An expectation value from energy bounds for a linear rotor in an axial field

(a) A linear rotor has H = L² + V with V = −4 cos θ, in units of its rotational constant. E₀ is its lowest energy with L_z = 1. Enclose ⟨cos θ⟩₀, the average in the eigenstate of energy E₀.
(b) As in (a), with V = −6 cos θ.

Bounds are rounded outwards (lower ones down, upper ones up). Gaps and percentages come from the rounded numbers as printed.

(a) Writing ψ = f(θ) sin θ e^(iϕ) turns H into −∇² + V on f, where ∇²f = f″ + 3f′ cot θ, with weight sin³θ, and V gains the constant 2. With c = cos θ ∈ [−1, 1] and the constant 2 included, V = 2 − 4c.

If H + λO ≥ e, then E₀ + λ⟨O⟩₀ ≥ e. With an upper bound on E₀, each sign of λ bounds ⟨O⟩₀ from one side. Here O = c. Take f = 1 + c + c²/3, so that f′ = (−2c/3 − 1) sin θ. Averaging over the normalized measure, ⟨cⁿ⁺²⟩/⟨cⁿ⟩ = (n + 1)/(n + 5) and odd moments vanish, so ⟨c²⟩ = 1/5 and ⟨c⁴⟩ = 3/35. Then
  norm = ⟨c⁴/9 + 2c³/3 + 5c²/3 + 2c + 1⟩ = 1/105 + 1/3 + 1 = 47/35
  kinetic = ⟨−4c⁴/9 − 4c³/3 − 5c²/9 + 4c/3 + 1⟩ = −4/105 − 1/9 + 1 = 268/315
  potential = ⟨−4c⁵/9 − 22c⁴/9 − 16c³/3 − 14c²/3 + 2⟩ = −22/105 − 14/15 + 2 = 6/7
and E₀ ≤ (268/315 + 6/7)/(47/35) = 538/423 < 1.272.

For real W(θ), integrating ‖f′ + Wf‖² by parts gives H = A†A + U, with A = d/dθ + W and U = V + div W − W², where div W = W′ + 3W cot θ. As A†A ≥ 0, H ≥ inf U, and a number lies under U if the difference can be written with no negative term.

With λ = 1, V becomes 2 − 3c. For W = (18/25 − 2c/25) sin θ,
  div W = −2c²/5 + 72c/25 + 2/25 and W² = −4c⁴/625 + 72c³/625 − 64c²/125 − 72c/625 + 324/625
  U = 4c⁴/625 − 72c³/625 + 14c²/125 − 3c/625 + 976/625
  U − 39/25 = (1 − c)[(1/625)(c − 1)² + c²(67/625 − 4c/625)] ≥ 0
so H + O ≥ 39/25 = 1.56. Hence ⟨O⟩₀ ≥ (39/25 − 538/423) = 3047/10575 > 0.288.

With λ = −1, V becomes 2 − 5c. For W = (9/8 − 5c/32) sin θ,
  div W = −25c²/32 + 9c/2 + 5/32 and W² = −25c⁴/1024 + 45c³/128 − 1271c²/1024 − 45c/128 + 81/64
  U = 25c⁴/1024 − 45c³/128 + 471c²/1024 − 19c/128 + 57/64
  U − 7/8 = (1 − c)[(289/1024)(c − 4/17)² + c²(23/512 − 25c/1024)] ≥ 0
so H − O ≥ 7/8 = 0.875. Hence ⟨O⟩₀ ≤ (7/8 − 538/423)/(−1) = 1343/3384 < 0.397.

So 0.288 ≤ ⟨cos θ⟩₀ ≤ 0.397, a gap of 28% of the observable's standard deviation (0.386). Numerically (uncertified) ⟨cos θ⟩₀ ≈ 0.3366. On the same scale the lower bound misses it by 13%, and the upper by 16%.

(b) With c = cos θ ∈ [−1, 1] and the constant 2 included, V = 2 − 6c.

Take f = 1 + 3c/2 + 3c²/4, so that f′ = (−3c/2 − 3/2) sin θ. Averaging over the normalized measure, ⟨cⁿ⁺²⟩/⟨cⁿ⟩ = (n + 1)/(n + 5) and odd moments vanish, so ⟨c²⟩ = 1/5 and ⟨c⁴⟩ = 3/35. Then
  norm = ⟨9c⁴/16 + 9c³/4 + 15c²/4 + 3c + 1⟩ = 27/560 + 3/4 + 1 = 1007/560
  kinetic = ⟨−9c⁴/4 − 9c³/2 + 9c/2 + 9/4⟩ = −27/140 + 9/4 = 72/35
  potential = ⟨−27c⁵/8 − 99c⁴/8 − 18c³ − 21c²/2 + 2⟩ = −297/280 − 21/10 + 2 = −65/56
and E₀ ≤ (72/35 − 65/56)/(1007/560) = 502/1007 < 0.499. That decimal is used below.

With λ = 1, V becomes 2 − 5c. For W = (9/8 − 5c/32) sin θ,
  div W = −25c²/32 + 9c/2 + 5/32 and W² = −25c⁴/1024 + 45c³/128 − 1271c²/1024 − 45c/128 + 81/64
  U = 25c⁴/1024 − 45c³/128 + 471c²/1024 − 19c/128 + 57/64
  U − 7/8 = (1 − c)[(289/1024)(c − 4/17)² + c²(23/512 − 25c/1024)] ≥ 0
so H + O ≥ 7/8 = 0.875. Hence ⟨O⟩₀ ≥ (7/8 − 0.499) = 47/125 = 0.376.

With λ = −1, V becomes 2 − 7c. For W = (73/50 − 21c/100) sin θ,
  div W = −21c²/20 + 146c/25 + 21/100 and W² = −441c⁴/10000 + 1533c³/2500 − 167c²/80 − 1533c/2500 + 5329/2500
  U = 441c⁴/10000 − 1533c³/2500 + 83c²/80 − 1367c/2500 + 49/625
  U + 7/500 = (c − 2/5)²[(1 − c)(26691/50000 − 441c/10000) + 2143/62500] + (12c/78125 + 587/390625) ≥ 0
so H − O ≥ −7/500 = −0.014. Hence ⟨O⟩₀ ≤ (−7/500 − 0.499)/(−1) = 513/1000 = 0.513.

So 0.376 ≤ ⟨cos θ⟩₀ ≤ 0.513, a gap of 40% of the observable's standard deviation (0.344). Numerically (uncertified) ⟨cos θ⟩₀ ≈ 0.4372. On the same scale the lower bound misses it by 18%, and the upper by 22%.